O(6) quantum rotors on the simple cubic lattice

Each site of the infinite simple cubic lattice has a unit vector n with 6 components, whose squared angular momentum L² has levels l(l + 4). A site has 6 neighbours.
H = ½ Σ L_i² − Σ_⟨ij⟩ n_i·n_j.
Bound the ground-state energy per site, e.

Bounds are rounded outwards (lower ones down, upper ones up). Gaps come from the printed bounds.

Write the coupling as −3n·γn, where the matrix γ has 1/6 on bonds. Then −1 ≤ γ ≤ 1, and dropping L² gives e ≥ −3. Next give each bond the share |γ_ij| of its ends' kinetic energy. Its ground state is rotation invariant, and there it is |γ_ij| times the pendulum L² − 6 cos θ, with cos θ = n_i·n_j, which is tridiagonal on the zonal harmonics C_l, since cos θ C_l = ((l + 4)C_(l+1) + l C_(l−1))/(2l + 4). Its off-diagonal entries are negative, so putting any positive numbers in place of the C_l bounds it by the least ratio of a row's value to its C_l. Successive ratios C_l/C_(l−1) = 0.182, 0.119, 0.101, 1, 1, … give at least −1.092. The shares add up to ½ per site, so e ≥ −0.546.

Completing a square gives L_i² ≥ div F_i − F_i² for any tangent field F_i. For a matrix B = b(γ), let F_i be the part of (Bn)_i tangent to the sphere, and s = n_i·(Bn)_i. Then L_i² ≥ 5(B_ii − s) + s² − (Bn)_i², and s² − 5s ≥ −25/4. What is left of H is a quadratic form in unit vectors, which its extreme eigenvalue bounds, so
e ≥ (5/2) tr b − 25/8 − ½ max(b² + 6γ),
with the trace taken per site and the maximum over −1 ≤ γ ≤ 1. Closed walks give tr γ² = 6/6² = 1/6, tr γ⁴ = 90/6⁴ and tr γ⁶ = 1860/6⁶, while tr γ = tr γ³ = tr γ⁵ = 0.
b = 2.88 − 1.04γ has tr b = 2.88 and b² + 6γ = 8.2944 + 0.0096γ + 1.0816γ² ≤ 9.386, so e ≥ −0.618.
b = 2.78 − 1.12γ − 0.34γ² has tr b ≈ 2.72333 and b² + 6γ = 7.7284 − 0.2272γ − 0.636γ² + 0.7616γ³ + 0.1156γ⁴ ≤ 7.746, so e ≥ −0.190.
b = 2.72 − 1.1γ − 0.3γ² − 0.14γ³ has tr b = 2.67 and b² + 6γ = 7.3984 + 0.016γ − 0.422γ² − 0.1016γ³ + 0.398γ⁴ + 0.084γ⁵ + 0.0196γ⁶ ≤ 7.399, so e ≥ −0.150.
The spherical model's b = √(7.04 − 6γ) has tr b ≥ 2.6080 by Gauss quadrature, so e ≥ −0.125.

From above, independent rotors with |ψ|² = exp(κ cos θ) have ⟨cos θ⟩ = m(κ) = I₃(κ)/I₂(κ) and energy (5/8)κm − 3m². No κ that was tried goes below 0. Let h = 6γn. The Jastrow state |ψ|² = exp(½β Σ n·h) has, by parts, the energy ((5/8)β − ½)⟨n·h⟩. Take β = 0.36. Given the neighbours, n·h has the mean |h|m(β|h|). As m(x)/x falls, |h| ≤ 6, and ⟨h²⟩ ≥ 6 by Griffiths' inequality, ⟨n·h⟩ ≥ m(2.16) ≥ 0.3296, and e ≤ −0.090. Let |ψ|² be the distribution of the directions of Gaussian vectors, each component with covariance R = (6 + 2.7 − 6γ)^(−1/2). Their correlation ρ ≥ 0.0644 across bonds gives ⟨n_i·n_j⟩ = (75π/256)ρ ₂F₁(½, ½; 4; ρ²) ≥ 0.0592. The kinetic energy is ⅛ of the Fisher information under rotations, which forgetting the lengths can't raise. So it is at most (15/4)(R_ii (R⁻¹)_ii − 1) ≤ 0.0915, and e ≤ 0.0915 − 3 × 0.0592 ≤ −0.086.

The table collects the lower bounds, by the degree of b. Gaps to −0.090 are relative to the best trial state's |e|, 0.090.
method | e ≥ | gap | seconds
single bonds | −0.546 | 507% | –
degree 1 | −0.618 | 587% | 0.005
degree 2 | −0.190 | 111% | 0.006
degree 3 | −0.150 | 67% | 0.008
degree 5 | −0.128 | 42% | 0.01
degree 8 | −0.125 | 39% | 0.04
square root | −0.125 | 39% | 0.09
So −0.125 ≤ e ≤ −0.090. Second-order perturbation theory gives −(3 × 1)/30 ≈ −0.100, which isn't excluded. Spin waves give −3 + 5/2 × 2.388 ≈ 2.97, above a trial state.
The structure factor S(k) averages to n² = 1 over the zone. For k ≠ 0, reflection positivity caps each component's susceptibility at 1/ε, with ε = 6(1 − γ(k)), and its double commutator with H is 5/6. So S(k) ≤ ½√(30/ε), whose average is at most ½√30 × 0.456. That is 1.25, which doesn't prove long-range order.

With the coupling scaled, and the better lower bound's gap relative to the size of the upper bound:
factor | e ≥ (bonds) | e ≥ (square root) | e ≤ | state | gap
1/8 | −0.00938 | −0.00190 | −0.00155 | Jastrow | 23%
1/4 | −0.03729 | −0.00753 | −0.00620 | Jastrow | 21%
1/2 | −0.1462 | −0.0303 | −0.0243 | Jastrow | 25%
2 | −1.830 | −0.684 | −0.402 | Gaussian | 70%
4 | −5.34 | −3.19 | −2.65 | product | 20%
16 | −32.73 | −27.25 | −26.35 | product | 3.4%